E⊗e Jahn–Teller model with spin–orbit splitting: lowest level of a sector

A doublet (σz = ±1, σ₊ = σ₋† = |↑⟩⟨↓|) couples to the two circular components a and b of an untruncated vibration. In units of a's quantum,
H = a†a + b†b + 1.5σz + 0.8(aσ₊ + a†σ₋) + 0.8(b†σ₊ + bσ₋).
Enclose the lowest energy E among the states that H connects to |0,0,↑⟩ (no quanta in a, none in b).

Bounds are rounded outwards (lower ones down, upper ones up). Gaps, misses and percentage errors come from the printed numbers.

bσ₋ annihilates |0,0,↑⟩, and a†σ₋ and b†σ₊ alternately generate |0,0,↑⟩, |1,0,↓⟩, |1,1,↑⟩, |2,1,↓⟩, |2,2,↑⟩, …. In this chain d(n) = ⟨n|H|n⟩ and β(n) = ⟨n−1|H|n⟩², counting sites from 0.
|j,j,↑⟩: d(2j) = j + j + 1.5 = 2j + 1.5, β(2j) = 0.64j.
|j+1,j,↓⟩: d(2j+1) = (j+1) + j − 1.5 = 2j − 0.5, β(2j+1) = 0.64(j+1).
Thus d = 1.5, −0.5, 3.5, 1.5, 5.5, 3.5, 7.5, 5.5, … and β = 0, 0.64, 0.64, 1.28, 1.28, 1.92, 1.92, 2.56, ….

For any weight q > 0, a link can lower the energy by at most qψ(n)² + (β/q)ψ(n−1)², by a completed square. So H ≥ diag R, with R(n) = d(n) − q(n) − β(n+1)/q(n+1) and q(0) = 0. The weights q(2j) = 2j and q(2j+1) = 0.25(j+1) give
R(2j) = 2j + 1.5 − 2j − 2.56 = −1.06,
R(2j+1) = 2j − 0.5 − 0.25(j+1) − 0.32 = 1.75j − 1.07.
So R = −1.06, −1.07, −1.06, 0.68, −1.06, … and E ≥ R(1) = −1.07.

Now keep sites 0 to 4 exact. For the tail, q(2j) = 1.6j and q(2j+1) = j+1 give
R(2j) = 2j + 1.5 − 1.6j − 0.64 = 0.4j + 0.86,
R(2j+1) = 2j − 0.5 − (j+1) − 0.4 = j − 1.9.
Beyond site 4, R(n) ≥ R(5) = 0.1 ≥ x = −0.931, so there the pivots of H − x, eliminated inwards by p(n) = d(n) − x − β(n+1)/p(n+1), are at least q(n). From q(5) = 3, rounding down:
p(4): 6.431 − 1.92/3 → 5.791
p(3): 2.431 − 1.28/5.791 → 2.209
p(2): 4.431 − 1.28/2.209 → 3.851
p(1): 0.431 − 0.64/3.851 → 0.264
p(0): 2.431 − 0.64/0.264 → 0.006
All are positive, so E ≥ −0.931. The state ψ = (16, −50, 10, −5, 1) has Σψ² = 2882 and Σdψ² = 384 − 1250 + 350 + 37.5 + 5.5 = −473, and the links subtract 2(800√0.64 + 500√0.64 + 50√1.28 + 5√1.28) ≥ 2204.4, so ⟨H⟩ ≤ (−473 − 2204.4)/2882 ≤ −0.929.

The coupling lowers the level by S = d(1) − E ≈ 0.430. Each row is a separate certificate, whose pivots keep more digits than the worked ones.
last site kept | lower (pivots) | upper (chain cut there) | gap/S | time
1 | −1.15 | −0.78 | 0.86 | 3 ms
2 | −0.932 | −0.910 | 0.051 | 3 ms
3 | −0.9316 | −0.9277 | 0.0091 | 3 ms
4 | −0.92965 | −0.92943 | 5.1e-4 | 3 ms
6 | −0.92957839 | −0.92957767 | 1.7e-6 | 3 ms
7 | −0.929578137 | −0.929578106 | 7.2e-8 | 4 ms

The bound −1.07 misses by 33% of S, of which 13% is ⟨R⟩ − R(1) and 87% the dropped squares. Uncertified, ⟨a†a⟩ ≈ 0.917, ⟨b†b⟩ ≈ 0.0475 and ⟨σz⟩ ≈ −0.739.

Second-order perturbation theory about site 1 gives −0.5 − 0.64/2 − 0.64/4 ≈ −0.980, which is too low by 12% of S.

With the couplings scaled by λ, new round weights, and the miss and S taken from each row's upper bound:
λ | bound from the least R | E | its miss/S
0.25 | −0.5400 | [−0.5298, −0.5297] | 35%
0.5 | −0.6600 | [−0.6161, −0.6160] | 38%
1.5 | −1.720 | [−1.389, −1.388] | 37%
2 | −2.500 | [−1.972, −1.971] | 36%
3 | −4.380 | [−3.532, −3.531] | 28%